The dipole moment μ_z of nitric acid from energy bounds alone

Nitric acid, HNO₃, has the SMILES O[N+](=O)[O-], whose order numbers its heavy atoms. It is held planar, with these (y, z) in Å: O1 (−0.85, −0.58), N2 (0.15, 0.42), O3 (1.30, 0.02), O4 (−0.28, 1.54), H on O1 (−0.32, −1.40). Ĥ is the Coulomb Hamiltonian of 8 electrons (24 more are frozen) in 7 orbitals: 2a″² 12a′² 13a′² 3a″² of Hartree–Fock (RHF) in cc-pVDZ, and the span of their 3 most occupied MP2 natural virtuals. Its rounded integrals define a finite-basis problem, not the continuum one. Energies are in mEh, with totals counted from E(RHF) = −279.466 Eh. The Fock levels are 2a″ −581 (81% on O1), 12a′ −542 (56% on O4), 13a′ −526 (63% on O3), 3a″ −492 (52% on O3), 4a″ 211 (46% on N2), 14a′ 649 and 15a′ 995. Percentages are uncertified weights of orbitals on atoms and, below, of vectors in excitations i → a of the RHF determinant (only the largest are listed).

ψ is the lowest of 254 ¹A′ states (in Cs), and A is the dipole moment μ_z, Σqz over all charges q, about the centre of nuclear charge (in D). Operators are projected on these states. Enclose ⟨A⟩ in ψ from the concavity of the lowest energy of Ĥ + λA, using a sharp floor under the second level and these trial states, found anew at each λ in fixed orbitals: configuration interaction truncated by excitation rank. Bounds are rounded outwards. Widths are taken from the printed bounds; other table entries, intermediate steps and diagnostics use unrounded values.

As exceptions, the worked example's bounds on ⟨A⟩, its δ, each λ* and ratios quoted in the text come from the printed numbers. The Ritz bound U is rounded up, and Temple's L down.

Shell by shell, RHF gives 1.182 (frozen electrons) + 2×3.000 (2a″) − 2×2.184 (12a′) − 2×0.580 (13a′) − 2×2.131 (3a″) ≈ −2.61. A's spectrum lies between A₋ = −21.6 and A₊ = 15.8. With ψ as a trial state, the lowest ¹A′ level of Ĥ + λ(A + 2.6) obeys E₀(λ) ≤ E₀(0) + λ(⟨A⟩ + 2.6). So ⟨A⟩ is enclosed by a Ritz bound U ≥ E₀(0) and Temple's L = E − σ²/(β − E) ≤ E₀(±λ), where E and σ are a trial state's mean energy and spread. β is the second level (at λ = 0, 62% 3a″ → 4a″) rounded down, and is proved by an untimed Cholesky factorization after lifting the lowest state. λ is in mEh per D.

CISDT (131 functions) has U = −71.8. At λ = 20, L = −79.03 − 65.882²/(335 + 79.03) ≈ −89.6, so ⟨A⟩ ≥ −2.6 + (−89.6 + 71.8)/20 ≈ −3.5. At λ = −20, L = −81.13 − 70.023²/(376 + 81.13) ≈ −91.9, so ⟨A⟩ ≤ −2.6 + (−71.8 + 91.9)/20 ≈ −1.5.
λ | E | σ | β | L | ⟨A⟩
−100 | −282.2 | 42.1 | 124 | −286.6 | ≤ −0.4
−50 | −125.7 | 62.7 | 310 | −134.8 | ≤ −1.3
−20 | −81.1 | 70.0 | 376 | −91.9 | ≤ −1.5
−10 | −74.4 | 70.2 | 386 | −85.2 | ≤ −1.2
−5 | −72.6 | 69.9 | 389 | −83.3 | ≤ −0.3
0 | −71.8 | 69.4 | 389 | −82.3 | –
5 | −72.1 | 68.7 | 381 | −82.5 | ≥ −4.8
10 | −73.3 | 67.8 | 367 | −83.8 | ≥ −3.8
20 | −79.0 | 65.9 | 335 | −89.6 | ≥ −3.5
50 | −121.6 | 61.9 | 220 | −132.8 | ≥ −3.9
100 | −276.5 | 77.2 | −3 | −298.3 | ≥ −4.9

Summed over excited states, the uncertified curvature −E₀″(0) is χ = 2×1.23²/463 (62% 3a″ → 4a″) + 2×2.11²/478 (64% 2a″ → 4a″) + 2×2.00²/860 (38% 12a′ → 14a′) + 2×1.31²/1220 (64% 12a′ → 15a′) + … ≈ 0.0410. If the uncertainty δ = U − L(0) = 10.5 and χ stayed constant, ±λ would give a width of 2δ/λ + χλ, which is least, 1.9, at λ* = √(21.0/0.0410) ≈ 23. Of the actual 2.0, rounding aside, about 49% comes from the errors of L, 43% from curvature and the rest from the error of U.

For each trial space, trying round λ in a range set by λ*, the excitation gap and A's spread, and with the width in units of 0.0726, the distance from RHF's −2.6101 to the uncertified true −2.5375:
trial | dimension | ms each | δ | λ* | best λ tried | lower | upper | width
RHF | 1 | <0.1 | 320 | 120 | ±50 | −19 | 9 | 390
CISD | 49 | 0.2 | 19 | 30 | ±20 | −4.3 | −1.1 | 44
CISDT | 131 | 0.7 | 10 | 23 | ±20 | −3.5 | −1.5 | 28
CISDTQ | 218 | 2 | 0.21 | 3.2 | ±2 | −2.69 | −2.39 | 4.1
CISDTQ5 | 248 | 2 | 0.056 | 1.7 | ±2 | −2.61 | −2.46 | 2.1

From CISDT to CISDTQ5, δ shrinks 180-fold and the width 13-fold. ⟨A⟩ is negative, as CISD is the first to prove. Of the uncertified shift, 0.0726, changes of occupation (chiefly 12a′ −0.015, 13a′ −0.017, 3a″ −0.058, 4a″ +0.064 and 14a′ +0.022) supply 0.0468. The other 0.0258 is off-diagonal, A_pq times the density matrix, with its largest terms from 12a′–14a′ (2×1.39×0.0137 ≈ 0.038), 3a″–4a″ (2×2.32×(−0.00754) ≈ −0.035) and 2a″–4a″ (2×1.25×0.00968 ≈ 0.024).

Varying N2–O4 (moving its two sides rigidly), with new orbitals, CISDTQ5 gives:
N2–O4 | RHF value | β − U | δ | λ | lower | upper
1.00 Å | −1.161 | 537 | 0.040 | ±2 | −1.315 | −1.219
1.20 Å | −2.61 | 462 | 0.056 | ±2 | −2.61 | −2.46
1.40 Å | −3.617 | 390 | 0.077 | ±2 | −3.26 | −3.07
1.60 Å | −3.805 | 320 | 0.072 | ±2 | −3.79 | −3.61
1.90 Å | −3.012 | 461 | 0.031 | ±2 | −3.051 | −2.991

So ⟨A⟩ is lower at 1.60 Å than at any other value shown.